Sharing out the kinetic energy in Li₂He₃H₂¹³⁺ as a piece of the triangular lattice

Nuclei 1–7, of charges 1, 3, 2, 2, 2, 3, 1, are fixed in the xy plane at (0,1), (2,1), (3,0), (4,1), (5,0), (6,1) and (8,1), with x in units of 0.25 and y in units of 0.25√3. An electron in ℝ³, at distances r₁, …, r₇ from them, has H = −½Δ − 1/r₁ − 3/r₂ − 2/r₃ − 2/r₄ − 2/r₅ − 3/r₆ − 1/r₇ in atomic units. How well do fragments of fewer than 7 nuclei bound its ground energy E from below?

Bounds are rounded outwards (lower ones down, upper ones up). Gaps, and the percentages of them closed, come from the printed bounds.

The point group C₂v makes the sites within {1,7}, {2,6} and {3,5} equivalent. The distances are
site | to 1 | to 2 | to 3 | to 4 | to 5 | to 6 | to 7
1 | 0 | 0.5 | 0.866 | 1 | 1.32 | 1.5 | 2
2 | 0.5 | 0 | 0.5 | 0.5 | 0.866 | 1 | 1.5
3 | 0.866 | 0.5 | 0 | 0.5 | 0.5 | 0.866 | 1.32
4 | 1 | 0.5 | 0.5 | 0 | 0.5 | 0.5 | 1

If H is an average of Hamiltonians with charges on fewer sites, E is at least the average of their ground energies, since H's ground state is a trial state for each of these fragments. If each fragment's weight is shared among its images under C₂v, it's enough to match the total charges 2 on {1,7}, 6 on {2,6}, 4 on {3,5} and 2 on {4}. Single atoms do best with charge 14 each and the weights 1/7, 3/7, 2/7 and 1/7, which gives E ≥ −98. For more sites, a search with linear programs picks weights, and charges in steps of 1. Beyond pairs it skips some sets of sites, favouring the most spread out. Pairs are certified in spheroidal coordinates, larger fragments by Birman–Schwinger.

With nearest-neighbour pairs:
−½Δ − 7/r₁ − 7/r₂ (sites 0.5 apart) ≥ −41.49, weight 2/7
−½Δ − 7/r₂ − 7/r₃ (sites 0.5 apart) ≥ −41.49, weight 3/7
−½Δ − 7/r₂ − 7/r₄ (sites 0.5 apart) ≥ −41.49, weight 1/7
−½Δ − 7/r₃ − 7/r₄ (sites 0.5 apart) ≥ −41.49, weight 1/7
The charges add up: (2/7)(7) = 2 on {1,7}; (2/7)(7) + (3/7)(7) + (1/7)(7) = 6 on {2,6}; (3/7)(7) + (1/7)(7) = 4 on {3,5}; (1/7)(7) + (1/7)(7) = 2 on {4}. So E ≥ −(2/7)(41.49) − (3/7)(41.49) − (1/7)(41.49) − (1/7)(41.49) ≥ −41.49.

With all pairs:
−½Δ − 7/r₁ − 7/r₄ (sites 1 apart) ≥ −31.78, weight 2/7
−½Δ − 7/r₂ − 7/r₅ (sites 0.866 apart) ≥ −33.15, weight 4/7
−½Δ − 7/r₂ − 7/r₆ (sites 1 apart) ≥ −31.78, weight 1/7
The charges add up: (2/7)(7) = 2 on {1,7}; (4/7)(7) + (1/7)(14) = 6 on {2,6}; (4/7)(7) = 4 on {3,5}; (2/7)(7) = 2 on {4}. So E ≥ −(2/7)(31.78) − (4/7)(33.15) − (1/7)(31.78) ≥ −32.57.

With triples:
−½Δ − 5/r₁ − 4/r₄ − 4/r₅ (sites 1, 1.32, 0.5 apart) ≥ −22.21, weight 2/5
−½Δ − 4/r₂ − 4/r₃ − 5/r₆ (sites 0.5, 1, 0.866 apart) ≥ −23.56, weight 112/565
−½Δ − 5/r₂ − 5/r₃ − 6/r₆ ≥ −31.74, weight 172/565
−½Δ − 5/r₂ − 4/r₄ − 5/r₆ (sites 0.5, 1, 0.5 apart) ≥ −29.19, weight 49/565
−½Δ − 4/r₃ − 5/r₄ − 4/r₅ (sites 0.5, 0.5, 0.5 apart) ≥ −31.04, weight 6/565
The charges add up: (2/5)(5) = 2 on {1,7}; (112/565)(9) + (172/565)(11) + (49/565)(10) = 6 on {2,6}; (2/5)(4) + (112/565)(4) + (172/565)(5) + (6/565)(8) = 4 on {3,5}; (2/5)(4) + (49/565)(4) + (6/565)(5) = 2 on {4}. So E ≥ −(2/5)(22.21) − (112/565)(23.56) − (172/565)(31.74) − (49/565)(29.19) − (6/565)(31.04) ≥ −26.08.

With quadruples:
−½Δ − 3/r₁ − 4/r₃ − 3/r₄ − 4/r₆ (sites 0.866, 1, 1.5, 0.5, 0.866, 0.5 apart) ≥ −24.33, weight 2/5
−½Δ − 3/r₁ − 5/r₃ − 4/r₄ − 5/r₆ ≥ −32.93, weight 4/55
−½Δ − 4/r₁ − 4/r₃ − 3/r₄ − 4/r₆ ≥ −25.36, weight 8/55
−½Δ − 4/r₂ − 4/r₃ − 5/r₆ (sites 0.5, 1, 0.866 apart) ≥ −23.56, weight 4/11
−½Δ − 5/r₂ − 4/r₄ − 5/r₆ (sites 0.5, 1, 0.5 apart) ≥ −29.19, weight 1/55
The charges add up: (2/5)(3) + (4/55)(3) + (8/55)(4) = 2 on {1,7}; (2/5)(4) + (4/55)(5) + (8/55)(4) + (4/11)(9) + (1/55)(10) = 6 on {2,6}; (2/5)(4) + (4/55)(5) + (8/55)(4) + (4/11)(4) = 4 on {3,5}; (2/5)(3) + (4/55)(4) + (8/55)(3) + (1/55)(4) = 2 on {4}. So E ≥ −(2/5)(24.33) − (4/55)(32.93) − (8/55)(25.36) − (4/11)(23.56) − (1/55)(29.19) ≥ −24.92.

All 7 nuclei together, with 12 Sturmian shells each, give −23.261 ≤ E ≤ −23.231 in 2.4 s. Gaps are measured from −23.231.
fragments | site sets tried | lower | gap/(−E) | previous gap closed | added time
atoms | 4 | −98 | 322% | – | –
nearest-neighbour pairs | 5 | −41.49 | 79% | 76% | 0.1 s
all pairs | 12 | −32.57 | 40% | 49% | 0.5 s
triples | 13 | −26.08 | 12% | 69% | 12 s
quadruples | 11 | −24.92 | 7.3% | 41% | 28 s

By weight, the chosen pairs are 0.923 apart, against 0.886 over all 21 pairs. Searching again without one pair and its equivalents takes −32.57 to −34.00 for {1,4}, −34.00 for {2,5} and −33.58 for {2,6}. The pair bound lets each fragment choose its own state, with these uncertified moments:
state | ⟨−½Δ⟩ | ⟨1/r⟩ at 1,7 | ⟨1/r⟩ at 2,6 | ⟨1/r⟩ at 3,5 | ⟨1/r⟩ at 4
{1,4}, charges 7, 7 | 23.3 | 3.93 | – | – | 3.93
{2,5}, charges 7, 7 | 22.5 | – | 3.98 | 3.98 | –
{2,6}, charges 7, 7 | 23.3 | – | 3.93 | – | –
all 7 | 6.5 | 1.05 | 2.08 | 2.30 | 2.96
On average they pay 22.8 of kinetic energy for 55.4 of attraction, where the real state pays 6.5 for 29.7.